Ranking eight arrangements of Li₂H₂⁶⁺ at R = 1.25 bohr

Two electrons move in the continuum around fixed charges Z = 3, 3, 1 and 1. In atomic units Ĥ is the sum of h = −∇²/2 − ΣZ/r for each electron and the Coulomb energies among the electrons and among the centres. With R = 1.25, the shapes are:
(a) Li(1), Li(2), H(1) and H(2) lie on a line in that order, with spacings R, 2R/3 and R (C∞v)
(b) H(1), Li(1), Li(2) and H(2) lie on a line in that order, with spacings R, 3R/2 and R (D∞h)
(c) Li(1), H(1), H(2) and Li(2) lie on a line in that order, with spacings R, 3R/2 and R (D∞h)
(d) Li(1), H(1), Li(2) and H(2) lie on a line in that order, with spacings R, 3R/2 and R (C∞v)
(e) Li(1), Li(2), H(1) and H(2) lie on a line in that order, with spacings R, 3R/2 and R (C∞v)
(f) H(1), Li(1), Li(2) and H(2) lie on a line in that order, with spacings R, 2R and R (D∞h)
(g) Li(1), H(1), H(2) and Li(2) lie on a line in that order, with spacings R, 2R and R (D∞h)
(h) Li(1), H(1), Li(2) and H(2) lie on a line in that order, with spacings R, 2R and R (C∞v)
How are their lowest singlets and triplets ordered?

Bounds are rounded outwards (lower ones down, upper ones up). Widths come from the printed bounds.

Each shape's own Coulomb energy, and certified bounds on its lowest one-electron levels, are:

shape | centres' energy | lower bounds on the levels of h
(a) | 3/0.8333 + 1/1.25 + 9/1.25 + 2·3/2.0833 + 3/3.3333 ≈ 15.380 | 1σ −8.719, 2σ −7.438, 3σ −4.544
(b) | 2·3/1.25 + 9/1.875 + 2·3/3.125 + 1/4.375 ≈ 11.749 | 1σg −7.334, 1σu −7.111, 2σg −3.950
(c) | 2·3/1.25 + 1/1.875 + 2·3/3.125 + 9/4.375 ≈ 9.310 | 1σg −6.334, 1σu −6.333, 2σg −3.878
(d) | 2·3/1.25 + 3/1.875 + 1/3.125 + 9/3.125 + 3/4.375 ≈ 10.286 | 1σ −6.799, 2σ −6.526, 3σ −4.115
(e) | 1/1.25 + 9/1.25 + 3/1.875 + 2·3/3.125 + 3/4.375 ≈ 12.206 | 1σ −8.108, 2σ −7.009, 1π −3.901
(f) | 2·3/1.25 + 9/2.5 + 2·3/3.75 + 1/5 = 10.2 | 1σg −6.796, 1σu −6.753, 2σg −3.682
(g) | 2·3/1.25 + 1/2.5 + 2·3/3.75 + 9/5 = 8.6 | 1σg −6.194, 1σu −6.194, 2σg −3.524
(h) | 2·3/1.25 + 3/2.5 + 1/3.75 + 9/3.75 + 3/5 ≈ 9.267 | 1σ −6.506, 2σ −6.333, 3σ −3.723

The electrons' repulsion is positive, so filling those levels gives a lower bound, called bare. Bazley's bound restores part of the repulsion, by the Cauchy–Schwarz inequality 1/r₁₂ ≥ (Q r₁₂ Q)⁻¹ on a set Q of orbital pairs. Correlated Gaussians give the upper bound. If that lies below Bazley's bound ρ on the next level of the same symmetry (or a later one, if several are treated together), their residual, weighted by the inverse kinetic energy, gives a third lower bound (Temple and Lehmann). The lowest singlet has no node and so is totally symmetric, while for other spins the lower bounds are taken over every symmetry and Gaussians are tried in the likeliest. The leading configurations' weights are uncertified. Energies below include the centres' own, unrounded. Each enclosure's width is divided by the difference between the table's highest and lowest upper bounds, and braces group overlapping enclosures.

singlet | lowest found | bare | Bazley | best enclosure | width
(a) | ¹Σ⁺ (1σ)² 88% | −2.058 | −0.717 | [−0.648447, −0.648294] | 0.0052%
(b) | ¹Σg⁺ (1σg)² 67% | −2.920 | −2.210 | [−2.1963497, −2.1963328] | 0.00058%
(c) | ¹Σg⁺ (1σg)² 50% | −3.358 | −3.122 | [−3.1187453, −3.1187292] | 0.00055%
(d) | ¹Σ⁺ 1σ 2σ 99% | −3.313 | −2.714 | [−2.7066731, −2.7066115] | 0.0021%
(e) | ¹Σ⁺ (1σ)² 93% | −4.011 | −2.797 | [−2.7045323, −2.7044602] | 0.0025%
(f) | ¹Σg⁺ (1σg)² 53% | −3.392 | −2.955 | [−2.9420529, −2.9420104] | 0.0015%
(g) | ¹Σg⁺ (1σg)² 50% | −3.788 | −3.584 | [−3.5729224, −3.5729102] | 0.00042%
(h) | ¹Σ⁺ 1σ 2σ over 99% | −3.746 | −3.304 | [−3.2931970, −3.2931680] | 0.00099%

So (g) < (h) < (c) < (f) < (d) < (e) < (b) < (a), with (g) the lowest of these by at least 0.2797132. Of 28 comparisons with the upper bounds, the bare bounds settle 14, Bazley's 27 and the best 28. Without the centres' energy the order is (a) < (e) < (b) < (f) < (d) < (h) < (c) < (g).

triplet | lowest found | bare | Bazley | best enclosure | width
(a) | ³Σ⁺ 1σ 2σ over 99% | −0.777 | 0.007 | [0.0301285, 0.0301631] | 0.00096%
(b) | ³Σu⁺ 1σg 1σu over 99% | −2.697 | −2.164 | [−2.1557017, −2.1556830] | 0.00052%
(c) | ³Σu⁺ 1σg 1σu over 99% | −3.357 | −3.122 | [−3.11873391, −3.11872731] | 0.00018%
(d) | ³Σ⁺ 1σ 2σ over 99% | −3.040 | −2.713 | [−2.7063069, −2.7062901] | 0.00047%
(e) | ³Σ⁺ 1σ 2σ over 99% | −2.912 | −2.116 | [−2.0579651, −2.0579425] | 0.00063%
(f) | ³Σu⁺ 1σg 1σu over 99% | −3.349 | −2.953 | [−2.9404629, −2.9404515] | 0.00032%
(g) | ³Σu⁺ 1σg 1σu over 99% | −3.788 | −3.584 | [−3.57291651, −3.57291024] | 0.00017%
(h) | ³Σ⁺ 1σ 2σ over 99% | −3.573 | −3.304 | [−3.29316840, −3.29315851] | 0.00027%

So (g) < (h) < (c) < (f) < (d) < (b) < (e) < (a), with (g) the lowest of these by at least 0.27974184. Of 28 comparisons with the upper bounds, the bare bounds settle 21, Bazley's 28 and the best 28. Without the centres' energy the order is (a) < (e) < (b) < (f) < (d) < (h) < (c) < (g).